Handy–Bessis bounds for the potential 1/r + r³ + r⁶ (three dimensions, ℓ = 1)

A particle in three dimensions has H = p² + V(r), with V = 1/r + r³ + r⁶ and ħ = 2m = 1. Its angular momentum is ℓ = 1. Bound the lowest level of this sector, E₀.

Bounds, including derived ones, are rounded outwards (lower ones down, upper ones up). Widths and widening factors come from the printed numbers.

The reduced radial function u obeys −u″ + Uu = Eu, with U = 2r⁻² + r⁻¹ + r³ + r⁶, and vanishes at the origin like r². The lowest state has no node, so μₜ = ∫rᵗ Gu dr, with G = r², are the moments of a positive measure. For a test function Gh, (H − E)Gh = GR with
  R = −h″ − 4r⁻¹h′ + (r⁶ + r³ + r⁻¹ − E)h.
At E = E₀, ∫GRu dr = 0. Taking h = rᵗ gives
  μₜ₊₆ + μₜ₊₃ − Eμₜ + μₜ₋₁ − t(t + 3)μₜ₋₂ = 0
With μ₀ = 1, in terms of E, μ₁, μ₋₁, μ₂, μ₃, μ₄ and μ₅,
  μ₆ = E − μ₋₁ − μ₃
  μ₇ = −1 + Eμ₁ + 4μ₋₁ − μ₄
  μ₈ = 10 − μ₁ + Eμ₂ − μ₅
  μ₉ = −E + 18μ₁ + μ₋₁ − μ₂ + μ₃ + Eμ₃

Their Hankel matrix must be positive, also when weighted by r⁻¹. For instance,
  μ₄μ₆ − μ₅² = Eμ₄ − μ₃μ₄ − μ₄μ₋₁ − μ₅² ≥ 0
  μ₅μ₇ − μ₆² = −E² + 2Eμ₃ − μ₅ + 2Eμ₋₁ + Eμ₁μ₅ − μ₃² − 2μ₃μ₋₁ − μ₄μ₅ + 4μ₅μ₋₁ − μ₋₁² ≥ 0
Where that fails, some h has R > 0, which the integral above forbids at E₀. At E = 8.5,
  h = r² − 3.7r + 3.5
  h′ = 2r − 3.7
  h″ = 2
  R = r⁸ − 3.7r⁷ + 3.5r⁶ + r⁵ − 3.7r⁴ + 3.5r³ − 8.5r² + 32.45r − 43.45 + 18.3r⁻¹
R is positive for r > 0, with minimum 0.38 at r ≈ 0.961. As h > 0 too, the local energy E + R/h exceeds E, and E₀ > 8.5 (Barta).
At E = 11.4,
  h = r⁴ − 5.3r³ + 9r² − 3.97r − 1.58
  h′ = 4r³ − 15.9r² + 18r − 3.97
  h″ = 12r² − 31.8r + 18
  R = r¹⁰ − 5.3r⁹ + 9r⁸ − 2.97r⁷ − 6.88r⁶ + 9r⁵ − 15.37r⁴ + 59.84r³ − 135.9r² + 149.658r − 75.958 + 14.3r⁻¹
R is positive for r > 0, with minimum 0.058 at r ≈ 0.566. Here h changes sign at r ≈ 1.72. Kept only where h < 0, so that hR < 0, the test function is a trial state of energy below E, so E₀ < 11.4.
The table has the best bounds found as more moments are used, each with an exactly checked h. Diagonalization guides the search for E. The interval's width is relative to the first excitation energy in this sector, E₁ − E₀ ≈ 13.5.

moments up to | matrix size | E₀ | width | seconds
r⁶ | 4 | ≥ 1.8 | — | 0.02
r⁸ | 5 | ≥ 9.1 | — | 0.02
r¹⁰ | 6 | [9.2, 11.18] | 0.15 | 0.03
r¹² | 7 | [10.64, 11.17] | 0.039 | 0.03
r¹⁴ | 8 | [10.64, 10.738] | 0.0073 | 0.04
r¹⁶ | 9 | [10.712, 10.732] | 0.0015 | 0.05
r²⁰ | 11 | [10.71754, 10.71842] | 6.5×10⁻⁵ | 0.08
r²⁴ | 13 | [10.717953, 10.717995] | 3.1×10⁻⁶ | 0.1
r²⁸ | 15 | [10.7179791, 10.7179810] | 1.4×10⁻⁷ | 0.2

With moments up to r¹²: leaving out the matrix weighted by r⁻¹ widens the interval to [5.3, 14.1], by a factor of 17. Any positive factor may multiply both the measure and the test function, which changes the recursion. With moments up to r¹², and factors scaled to the diagonalized state's size:

factor | E₀ | width
exp(−r) | [10.41, 10.95] | 0.040
exp(−3r) | [10.48, 11.3] | 0.061
exp(−7r) | [9.8, 11.7] | 0.14
exp(−0.5r²) | [10.54, 10.766] | 0.017
exp(−1.3r²) | [10.695, 10.85] | 0.011
exp(−3r²) | [10.62, 11.6] | 0.073

With the factor exp(−1.3r²),
  R = −h″ + (5.2r − 4r⁻¹)h′ + (r⁶ + r³ − 6.76r² + 13 + r⁻¹ − E)h
  μₜ₊₆ + μₜ₊₃ − 6.76μₜ₊₂ + [2.6(2t + 5) − E]μₜ + μₜ₋₁ − t(t + 3)μₜ₋₂ = 0
At E = 10.69,
  h = r⁶ − 4.8r⁵ + 8.4r⁴ − 8r³ + 4.94r² − 0.835r + 2.09
  h′ = 6r⁵ − 24r⁴ + 33.6r³ − 24r² + 9.88r − 0.835
  h″ = 30r⁴ − 96r³ + 100.8r² − 48r + 9.88
  R = r¹² − 4.8r¹¹ + 8.4r¹⁰ − 7r⁹ − 6.62r⁸ + 40.013r⁷ − 29.184r⁶ − 75.868r⁵ + 101.0946r⁴ + 64.8546r³ − 194.541r² + 142.66915r − 45.4071 + 5.43r⁻¹
R is positive for r > 0, with minimum 0.0063 at r ≈ 1.20. Also h > 0, so E₀ > 10.69.
At E = 11,
  h = r⁴ − r³ − 0.4r² − 0.8r − 2.6
  h′ = 4r³ − 3r² − 0.8r − 0.8
  h″ = 12r² − 6r − 0.8
  R = r¹⁰ − r⁹ − 0.4r⁸ + 0.2r⁷ − 10.36r⁶ + 6.36r⁵ + 24.704r⁴ − 13.792r³ − 16.384r² + 11.84r − 2 + 0.6r⁻¹
R is positive for r > 0, with minimum 0.092 at r ≈ 0.765. Here h changes sign at r ≈ 1.86, so E₀ < 11.

moments up to | E₀ with this factor | width | seconds
r⁶ | ≥ 8.7 | — | 0.01
r⁸ | [9.5, 12.4] | 0.21 | 0.02
r¹⁰ | [10.23, 10.91] | 0.050 | 0.03
r¹² | [10.695, 10.85] | 0.011 | 0.03
r¹⁴ | [10.698, 10.727] | 0.0021 | 0.04
r¹⁶ | [10.7147, 10.7202] | 4.1×10⁻⁴ | 0.05
r²⁰ | [10.71780, 10.718013] | 1.6×10⁻⁵ | 0.09
r²⁴ | [10.7179777, 10.7179847] | 5.2×10⁻⁷ | 0.1
r²⁸ | [10.7179805, 10.7179809] | 3.0×10⁻⁸ | 0.2

E₀ is concave in the coefficient of r⁶ in V, with slope ⟨r⁶⟩. The same method gives E₀ ≥ 10.52473 at 0.9 and E₀ ≥ 10.899142 at 1.1. The chords to E₀ ≤ 10.7179809 at 1 put ⟨r⁶⟩ in [1.81, 1.94], and diagonalization gives 1.87.

Let E* be the lowest level for ℓ = 2. With test functions r³ exp(−1.3r²) h,
  R = −h″ + (5.2r − 6r⁻¹)h′ + (r⁶ + r³ − 6.76r² + 18.2 + r⁻¹ − E)h
  μₜ₊₆ + μₜ₊₃ − 6.76μₜ₊₂ + [2.6(2t + 7) − E]μₜ + μₜ₋₁ − t(t + 5)μₜ₋₂ = 0
  μ₆ = −18.2 + E − μ₋₁ + 6.76μ₂ − μ₃
  μ₇ = −1 − 23.4μ₁ + Eμ₁ + 6μ₋₁ + 6.76μ₃ − μ₄
  μ₈ = 14 − μ₁ − 28.6μ₂ + Eμ₂ + 6.76μ₄ − μ₅
At E = 15.3,
  h = r⁴ − 5r³ + 8r² − 5r + 2.5
  h′ = 4r³ − 15r² + 16r − 5
  h″ = 12r² − 30r + 16
  R = r¹⁰ − 5r⁹ + 8r⁸ − 4r⁷ − 9.26r⁶ + 41.8r⁵ − 35.38r⁴ − 55.2r³ + 48.5r² + 87.5r − 109.75 + 32.5r⁻¹
R is positive for r > 0, with minimum 0.066 at r ≈ 1.31. Also h > 0, so E* > 15.3.
At E = 16.4,
  h = r⁴ + 20r³ − 20r² − 23r − 30
  h′ = 4r³ + 60r² − 40r − 23
  h″ = 12r² + 120r − 40
  R = r¹⁰ + 20r⁹ − 20r⁸ − 22r⁷ − 16.76r⁶ − 155.2r⁵ + 134.8r⁴ + 474.48r³ − 57.2r² − 661r + 203 + 108r⁻¹
R is positive for r > 0, with minimum 4.5 at r ≈ 0.897. Here h changes sign at r ≈ 1.87, so E* < 16.4.
Moments up to r²⁸ put E* in [15.8085490, 15.8085494], and E* − E₀ in [5.0905681, 5.0905689].